A one-dimensional cluster A₃B₂ with contact forces

The real line holds three bosons A of mass 1 and two bosons B of mass 3. H = Σpᵢ²/2mᵢ + Σgᵢⱼδ(xᵢ − xⱼ) over ten pairs (ħ = 1), where g(AA) = 1, g(AB) = −1 and g(BB) = −2. Is A₃B₂ stable, and where is the bottom E of its spectrum?

Decimal bounds, including those on the margin of stability, are rounded outwards (lower ones down, upper ones up). Percentages come from the printed bounds.

A pair of reduced mass μ has the cusp exp(−κ|x|), with κ = −μg: κ(AA) = −1 × 1/2 = −1/2, κ(AB) = 1 × 3/4 = 3/4 and κ(BB) = 2 × 3/2 = 3. So AB is bound at −½ × 3/4 × 1 = −3/8 and B₂ is bound at −½ × 3 × 2 = −3.

Hall–Post: the internal kinetic energy is the sum of the pairs' relative ones with weights (mᵢ + mⱼ)/9, and each weight divides that pair's energy. Dropping the AA repulsion leaves E ≥ −6 × (3/8)/(4/9) − 3/(2/3) = −153/16 = −9.5625.

Barta: E is at least the least Hψ/ψ of any positive ψ. The product ψ of the ten cusps cancels every δ, and decays in each gap at the rate a = Σκ of the pairs spanning it. With vᵢ = −∂ᵢ ln ψ/mᵢ, the six orderings up to reflection have
ordering | a | v | Hψ/ψ = −Σ½mv² | probability
AAABB | 1/2, 2, 9/2, 21/4 | −1/2, −3/2, −5/2, −1/4, 7/4 | −1/8 − 9/8 − 25/8 − 3/32 − 147/32 = −145/16 | 0.0613
AABAB | 1/2, 2, 17/4, 21/4 | −1/2, −3/2, −3/4, −1, 7/4 | −1/8 − 9/8 − 27/32 − 1/2 − 147/32 = −115/16 | 0.0649
AABBA | 1/2, 2, 17/4, 1/2 | −1/2, −3/2, −3/4, 5/4, 1/2 | −1/8 − 9/8 − 27/32 − 75/32 − 1/8 = −73/16 | 0.6815
ABAAB | 1/2, 17/4, 17/4, 21/4 | −1/2, −5/4, 0, −1, 7/4 | −1/8 − 75/32 − 1/2 − 147/32 = −121/16 | 0.0305
ABABA | 1/2, 17/4, 17/4, 1/2 | −1/2, −5/4, 0, 5/4, 1/2 | −1/8 − 75/32 − 75/32 − 1/8 = −79/16 | 0.1603
BAAAB | 21/4, 17/4, 17/4, 21/4 | −7/4, 1, 0, −1, 7/4 | −147/32 − 1/2 − 1/2 − 147/32 = −163/16 | 0.0015
The least value, in BAAAB, proves E ≥ −163/16 = −10.1875. The probabilities go as 1/Πa, halved for ABABA and BAAAB with no separate mirror image, and averaging with their unrounded values gives E ≤ −5.1686.

The v need not be a gradient. Squaring ∂ᵢ + mᵢvᵢ proves E ≥ −max Σ½mv² whenever the separation speeds of two neighbours, before and after their exchange, add up to at least −2g: −2 for AA, 2 for AB and 4 for BB. The optimum rounds to this, with v reversed and negated in mirror images.
ordering | v | Σ½mv²
AAABB | 0, −0.85, −1.85, −0.55, 1.45 | 5.68
AABAB | −0.36, −1.36, −0.89, −0.19, 1.52 | 5.6614
AABBA | −0.65, −1.65, −0.85, 1.15, 1.44 | 5.6768
ABAAB | −0.86, −1.11, 0.42, −0.58, 1.46 | 5.67175
ABABA | −1.16, −1.2, 0, 1.2, 1.16 | 5.6656
BAAAB | −1.25, 1, 0, −1, 1.25 | 5.6875
In AABBA, for instance, AA has 2 × (−1) = −2, AB has 0.8 + 1.2 = 2 with ABABA, BB has 2 × 2 = 4 and BA has 0.29 + 1.71 = 2 with AABAB. Hence E ≥ −5.6875.

For an upper bound, let the rate in a gap depend freely on the two groups that it separates: a = 0.88 for A–A₂B₂, 4.9 for B–A₃B, 2.3 for A₂–AB₂, 4.5 for AB–A₂B and 4 for B₂–A₃.
ordering | probability, rounded to sum to 1 | v | Σ½mv² | contacts Σga
AAABB | 0.1163 | −0.88, −1.42, −1.7, −0.3, 49/30 | 6.977 | 0.88 + 2.3 − 4 − 9.8 = −10.62
AABAB | 0.1034 | −0.88, −1.42, −11/15, −0.4, 49/30 | 6.284 | 0.88 − 2.3 − 4.5 − 4.9 = −10.82
AABBA | 0.5756 | −0.88, −1.42, −11/15, 181/150, 0.88 | 4.773 | 0.88 − 2.3 − 9 − 0.88 = −11.3
ABAAB | 0.0528 | −0.88, −181/150, 0, −0.4, 49/30 | 6.653 | −0.88 − 4.5 + 4.5 − 4.9 = −5.78
ABABA | 0.1471 | −0.88, −181/150, 0, 181/150, 0.88 | 5.143 | −0.88 − 4.5 − 4.5 − 0.88 = −10.76
BAAAB | 0.0048 | −49/30, 0.4, 0, −0.4, 49/30 | 8.163 | −4.9 + 4.5 + 4.5 − 4.9 = −0.8
The unrounded entries give E ≤ −5.3948, and sums of 3, 8 and 24 such functions, with identical particles told apart and then symmetrized, give −5.4453, −5.4622 and −5.4809 (9.5 s).

Against E ≤ −5.4809, relative gaps are 74% for Hall–Post, 86% for Barta and 3.5% for the unrounded v, whose bound is −5.6739 (30 ms). Dropping the AA repulsion lowers that to −7.198. Uncertified, the optimum's multipliers (and the trial state) give probability 0.452 (0.532) to AABBA, 0.231 (0.155) to AAABB and 0.110 (0.133) to ABABA, the trial state's three likeliest orderings, while ⟨δ⟩ is 0.27 (0.38) for AA, 0.96 (0.96) for AB and 3.21 (3.19) for BB.

The same bound on the fragments gives thresholds of at least −5.2006 for A + A₂B₂, at least −4.3766 for A₂ + AB₂, −3 for B₂ + A₃, at least −0.9520 for AB + A₂B and at least −0.6927 for B + A₃B. So A₃B₂ is stable, by at least 0.2803, or about 5.1% of |E|.